Bounds on the charge dispersion of a superconducting island with Josephson energy −6 cos φ − 4 cos 3φ + 2.4 cos 6φ

A superconducting island has H = 4(n − g)² + V in units of its charging energy e²/2C, with V = −6 cos φ − 4 cos 3φ + 2.4 cos 6φ. The phase φ has period 2π, and n = −i d/dφ counts Cooper pairs, with no cut-off. The offset charge is g. Bound the charge dispersion, Δ, which is the ground energy at g = ½ minus that at g = 0.

Bounds, including derived ones, are rounded outwards (lower ones down, upper ones up). The relative width of Δ's interval comes from the printed numbers.

Gauging g away makes ψ periodic at g = 0 and antiperiodic at g = ½. Let E₀ be the lowest periodic level, and E₊ and E₋ the lowest even and odd antiperiodic ones, so that Δ = min(E₊, E₋) − E₀. In z = cos φ, V = 76.8z⁶ − 115.2z⁴ − 16z³ + 43.2z² + 6z − 2.4. Each of these states has the sign of a known function G, so μₜ = ∫zᵗ Gψ dφ are moments of a positive measure (Handy and Bessis). Write (H − E)Gh = GR, with primes for d/dz. Then ∫GRψ = 0 for h = zᵗ is their recursion, and their Hankel minors are nonnegative.
For E₀, with G = 1 and μ₀ = 1:
  R = (4z² − 4)h″ + 4zh′ + (76.8z⁶ − 115.2z⁴ − 16z³ + 43.2z² + 6z − 2.4 − E)h
  76.8μₜ₊₆ − 115.2μₜ₊₄ − 16μₜ₊₃ + 43.2μₜ₊₂ + 6μₜ₊₁ + [0.8(5t² − 3) − E]μₜ − 4t(t − 1)μₜ₋₂ = 0
  μ₆ = (12 + 5E − 30μ₁ − 216μ₂ + 80μ₃ + 576μ₄)/384
  μ₇ = (−8μ₁ + 5Eμ₁ − 30μ₂ − 216μ₃ + 80μ₄ + 576μ₅)/384
  μ₈ = (116 + 15E − 90μ₁ − 784μ₂ + 10Eμ₂ + 180μ₃ + 1296μ₄ + 160μ₅)/768
  μ₄μ₆ − μ₅² = (12μ₄ + 5Eμ₄ − 30μ₁μ₄ − 216μ₂μ₄ + 80μ₃μ₄ + 576μ₄² − 384μ₅²)/384 ≥ 0
For E₊, with G = cos(φ/2) and μ₀ = 1:
  R = (4z² − 4)h″ + (8z − 4)h′ + (76.8z⁶ − 115.2z⁴ − 16z³ + 43.2z² + 6z − 1.4 − E)h
  76.8μₜ₊₆ − 115.2μₜ₊₄ − 16μₜ₊₃ + 43.2μₜ₊₂ + 6μₜ₊₁ + [0.2(20t² + 20t − 7) − E]μₜ − 4tμₜ₋₁ − 4t(t − 1)μₜ₋₂ = 0
  μ₆ = (7 + 5E − 30μ₁ − 216μ₂ + 80μ₃ + 576μ₄)/384
  μ₇ = (20 − 33μ₁ + 5Eμ₁ − 30μ₂ − 216μ₃ + 80μ₄ + 576μ₅)/384
  μ₈ = (101 + 15E − 10μ₁ − 874μ₂ + 10Eμ₂ + 180μ₃ + 1296μ₄ + 160μ₅)/768
  μ₄μ₆ − μ₅² = (7μ₄ + 5Eμ₄ − 30μ₁μ₄ − 216μ₂μ₄ + 80μ₃μ₄ + 576μ₄² − 384μ₅²)/384 ≥ 0
For E₋, with G = sin(φ/2) and μ₀ = 1:
  R = (4z² − 4)h″ + (8z + 4)h′ + (76.8z⁶ − 115.2z⁴ − 16z³ + 43.2z² + 6z − 1.4 − E)h
  76.8μₜ₊₆ − 115.2μₜ₊₄ − 16μₜ₊₃ + 43.2μₜ₊₂ + 6μₜ₊₁ + [0.2(20t² + 20t − 7) − E]μₜ + 4tμₜ₋₁ − 4t(t − 1)μₜ₋₂ = 0
  μ₆ = (7 + 5E − 30μ₁ − 216μ₂ + 80μ₃ + 576μ₄)/384
  μ₇ = (−20 − 33μ₁ + 5Eμ₁ − 30μ₂ − 216μ₃ + 80μ₄ + 576μ₅)/384
  μ₈ = (101 + 15E − 170μ₁ − 874μ₂ + 10Eμ₂ + 180μ₃ + 1296μ₄ + 160μ₅)/768
  μ₄μ₆ − μ₅² = (7μ₄ + 5Eμ₄ − 30μ₁μ₄ − 216μ₂μ₄ + 80μ₃μ₄ + 576μ₄² − 384μ₅²)/384 ≥ 0

An h with R > 0 contradicts this, and so excludes E. For G = 1 and E = −3.2,
  h = z⁸ + z⁷ − 0.5z⁶ − 1.5z⁵ − 1.73z⁴ − 0.9z³ − 0.4z² − 2.16z − 2.16
  h′ = 8z⁷ + 7z⁶ − 3z⁵ − 7.5z⁴ − 6.92z³ − 2.7z² − 0.8z − 2.16
  h″ = 56z⁶ + 42z⁵ − 15z⁴ − 30z³ − 20.76z² − 5.4z − 0.8
  R = 76.8z¹⁴ + 76.8z¹³ − 153.6z¹² − 246.4z¹¹ − 48.064z¹⁰ + 160.88z⁹ + 433.776z⁸ + 94.472z⁷ − 485.544z⁶ − 113.228z⁵ + 208.608z⁴ + 25.728z³ − 29.952z² − 1.728z + 1.472
R is positive for −1 < z < 1. Here h < 0, so the local energy E + R/h is below E, and E₀ < −3.2.
For G = cos(φ/2) and E = −4,
  h = −z⁶ + 1.7z⁴ + 0.4z³ + 1.5
  h′ = −6z⁵ + 6.8z³ + 1.2z²
  h″ = −30z⁴ + 20.4z² + 2.4z
  R = −76.8z¹² + 245.76z¹⁰ + 46.72z⁹ − 239.04z⁸ − 79.28z⁷ + 11.64z⁶ + 51.48z⁵ + 90.02z⁴ − 30.96z³ − 21.6z² − 0.6z + 3.9
R is positive for −1 < z < 1, with minimum 0.085 at z ≈ 0.932. As h > 0 too, the local energy E + R/h exceeds E, and E₊ > −4 (Barta).
The table has the best bounds found as more moments are used, each with an exactly checked h. Diagonalization guides the search for E.

moments up to | E₀ | E₊ | E₋ | Δ | seconds
z⁶ | [−8.9, 12.5] | [−7.9, 13.5] | [−7.9, 13.5] | ≤ 22.4 | 0.1
z⁸ | [−6.2, 2.8] | [−5.9, 0.2] | [−0.9, 5.5] | ≤ 6.4 | 0.1
z¹⁰ | [−5.4, −1.3] | [−5.3, −1.3] | [0.6, 5.1] | ≤ 4.1 | 0.1
z¹² | [−4.1, −2.3] | [−3.73, −2.82] | [2.32, 3.4] | ≤ 1.28 | 0.1
z¹⁶ | [−3.338, −3.308] | [−3.301, −3.271] | [2.738, 2.775] | [0.007, 0.067] | 0.3
z²⁰ | [−3.32372, −3.32287] | [−3.28619, −3.28584] | [2.75613, 2.75662] | [0.03668, 0.03788] | 0.4
z²⁴ | [−3.323299, −3.323283] | [−3.2860320, −3.2860252] | [2.7563996, 2.7564079] | [0.0372510, 0.0372738] | 0.6

The last interval for Δ has a width of 6.1×10⁻⁴ times its midpoint. At g = ½ the ground state is even about φ = 0 in this gauge, and the first excitation energy lies in [6.0424248, 6.0424399].

The same method gives Δ as the capacitance is scaled, with V and the unit of energy kept.

factor | Δ
0.5 | [0.38300, 0.38340]
1 | [0.0372510, 0.0372738]
2 | [0.00104742, 0.00104781]
3 | [0.000061098, 0.000061131]